Lehmann's bounds on three ¹A₁ levels of two electrons on charges 3/2, 1, 1, 1 and 1 (trigonal bipyramid, R = 2 bohr)

Two electrons move in the continuum around fixed point charges: X(1) and X(2) are the poles of a trigonal bipyramid with every edge R, and X(3), X(4) and X(5) go round its equator, where R = 2. In atomic units Ĥ = h₁ + h₂ + 1/r₁₂, with h = −∇²/2 − (3/2)/r_X(1) − 1/r_X(2) − 1/r_X(3) − 1/r_X(4) − 1/r_X(5). Energies omit the Coulomb energy among the centres, 6·1/2 + 3·(3/2)/2 + (3/2)/3.266 ≈ 5.709. The point group is C3v, with X(1) at (0, 0, 1.48), X(2) at (0, 0, −1.78) and X(3) at (1.15, 0, −0.15) and the others placed by symmetry. In the sector ¹A₁ (totally symmetric), the levels are E₀ ≤ E₁ ≤ …, with each multiplet counted once. Enclose the lowest few together.

Energy bounds are rounded outwards (lower ones and ρ down, upper ones up), and certified gaps are rounded up. Heights above E₀ and their percentages come from the printed bounds.

The states of h below −0.8 are counted by the eigenvalues above 1 of its Birman–Schwinger kernel. Expanding that in 1425 Sturmians, with a bound on the rest, shows that eigenvalue number 27 is at most 0.965, so there are only 26: 9×a₁ + 8×e + a₂. Gaussian orbitals |i⟩ approximate those, and 2×a₁ + 2×e more allow for correlation. Bounds on their residuals prove h ≥ Σ eᵢ|i⟩⟨i| − 0.8(1 − P), where P projects on all 32. These are the main ones used below, with their radius about the centre of charge, their mean inverse distance from each kind of centre (which shows where they sit) and their e:

orbital | √⟨r²⟩ | ⟨1/r_X(1)⟩ | ⟨1/r_X(2)⟩ | ⟨1/r_X(3)⟩ | e
1a₁ | 1.38 | 0.94 | 0.49 | 0.72 | −3.2410
2a₁ | 1.72 | 1.07 | 0.66 | 0.58 | −2.6471
1e | 1.71 | 0.50 | 0.47 | 0.76 | −2.2892
3a₁ | 2.08 | 0.59 | 1.00 | 0.54 | −1.9714
4a₁ | 2.7 | 0.45 | 0.36 | 0.45 | −1.5500

Without repulsion a configuration has its bare energy, the sum of its e. A state with an electron outside P is only known to lie above −3.2410 − 0.8 = −4.0410, a ceiling on every bound from these orbitals. Bazley's projection restores part of the repulsion: by Cauchy–Schwarz, 1/r₁₂ is at least the operator that is (Q r₁₂ Q)⁻¹ on a set Q of configurations and 0 elsewhere, so that replacement lowers every level.

Alone in Q, a configuration is lifted by 1/⟨r₁₂⟩, which is less than its true ⟨1/r₁₂⟩, while the others stay at their bare energies. The lowest few are:

sector | configuration | bare | ⟨r₁₂⟩ | bare + 1/⟨r₁₂⟩ | ⟨1/r₁₂⟩
¹A₁ | (1a₁)² | −3.2410 − 3.2410 = −6.4820 | 1.723 | −5.90 | 0.749
¹A₁ | 1a₁ 2a₁ | −3.2410 − 2.6471 = −5.8881 | 1.600 | −5.26 | 0.839
¹A₁ | (2a₁)² | −2.6471 − 2.6471 = −5.2942 | 2.169 | −4.83 | 0.668
¹A₁ | 1a₁ 3a₁ | −3.2410 − 1.9714 = −5.2124 | 2.370 | −4.79 | 0.590
¹A₁ | 1a₁ 4a₁ | −3.2410 − 1.5500 = −4.7910 | 2.751 | −4.43 | 0.495
¹A₁ | 2a₁ 3a₁ | −2.6471 − 1.9714 = −4.6185 | 2.047 | −4.13 | 0.705
¹A₁ | (1e)² | −2.2892 − 2.2892 = −4.5784 | 2.097 | −4.10 | 0.687

That projection supplies a ρ ≤ Eₙ. Take the lowest n Ritz functions ψ of K correlated Gaussians, with upper bounds λ and residuals r = (Ĥ − λ)ψ. If their matrix of (Ĥ − x)(Ĥ − ρ) has k negative eigenvalues, then at least k levels lie between x and ρ, so Eₙ₋ₖ > x. That is Lehmann's bound. Even with half its kinetic energy, h is certified to stay above −4.6. So with T the electrons' kinetic energy and any s > 0, Ĥ + c ≥ (T + s)/2 for c = 9.2 + s/2. Dividing the product by Ĥ + c gives a weighted bound, in which (ρ + c)μ takes the place of ‖r‖² when x is near λ, for a certified μ ≥ 2⟨r|(T + s)⁻¹|r⟩. For comparison, "one by one" estimates the gap from applying that to single functions from the top down, each taking as its ρ the better of the result for the level above and Bazley's bound on it.

¹A₁ has 11·12/2 (a₁⊗a₁) + 10·11/2 (e⊗e) + 1·2/2 (a₂⊗a₂) = 122 configurations. With Q made from the lowest orbitals:

orbitals | size of Q | E₀ ≥ | E₁ ≥ | E₂ ≥ | E₃ ≥
1 | 1 | −5.9015 | −5.8881 | −5.2942 | −5.2124
2 | 3 | −5.8879 | −5.2554 | −5.2124 | −4.7971
4 | 4 | −5.8743 | −5.2532 | −5.2124 | −4.7962
5 | 7 | −5.8693 | −5.2424 | −4.8613 | −4.7910
8 | 13 | −5.8564 | −5.2315 | −4.8588 | −4.6229
13 | 25 | −5.8520 | −5.2191 | −4.8525 | −4.6186
18 | 51 | −5.8487 | −5.2150 | −4.8478 | −4.6001
26 | 82 | −5.8474 | −5.2127 | −4.8473 | −4.5989
28 | 103 | −5.8403 | −5.2081 | −4.8434 | −4.5899
32 | 122 | −5.8378 | −5.2029 | −4.8417 | −4.5874

Take n = 3, ρ = −4.588, s = 2 and c = 10.2. In brackets is each Ritz value's gap to its weighted lower bound, with both rounded outwards:

K | λ₀ | λ₁ | λ₂ | seconds
6 | −5.751 (2.041) | −5.057 (1.422) | −4.718 (1.413) | 0.4
12 | −5.786 (0.332) | −5.114 (0.911) | −4.785 (1.007) | 0.9
24 | −5.807 (0.066) | −5.147 (0.202) | −4.812 (0.473) | 2.4
48 | −5.812 (0.014) | −5.155 (0.049) | −4.821 (0.094) | 7.8
96 | −5.8133 (0.0025) | −5.1573 (0.0084) | −4.823 (0.017) | 28
192 | −5.81357 (0.00039) | −5.1576 (0.0013) | −4.8233 (0.0030) | 100

At K = 192, the certified gaps compare with the estimates from the matrix's diagonal alone:

level | ‖r‖²/(ρ − λ) | unweighted gap | μ(ρ + c)/(ρ − λ) | weighted gap | one by one
E₀ | 0.0949/1.22557 ≈ 0.077 | 0.083 | 8.35×10⁻⁵·5.612/1.22557 ≈ 0.00038 | 0.00039 | 0.00064
E₁ | 0.108/0.5696 ≈ 0.19 | 0.22 | 0.000127·5.612/0.5696 ≈ 0.0013 | 0.0013 | 0.0021
E₂ | 0.121/0.2353 ≈ 0.51 | 0.49 | 0.000123·5.612/0.2353 ≈ 0.0029 | 0.0030 | 0.0029

level | leading configurations (uncertified) | best enclosure | height above E₀
E₀ | (1a₁)² 95% | [−5.81396, −5.81357] | —
E₁ | 1a₁ 2a₁ 90% | [−5.1589, −5.1576] | [0.65467, 0.65636] (±0.13%)
E₂ | (2a₁)² 48%, 1a₁ 3a₁ 45% | [−4.8263, −4.8233] | [0.98727, 0.99066] (±0.17%)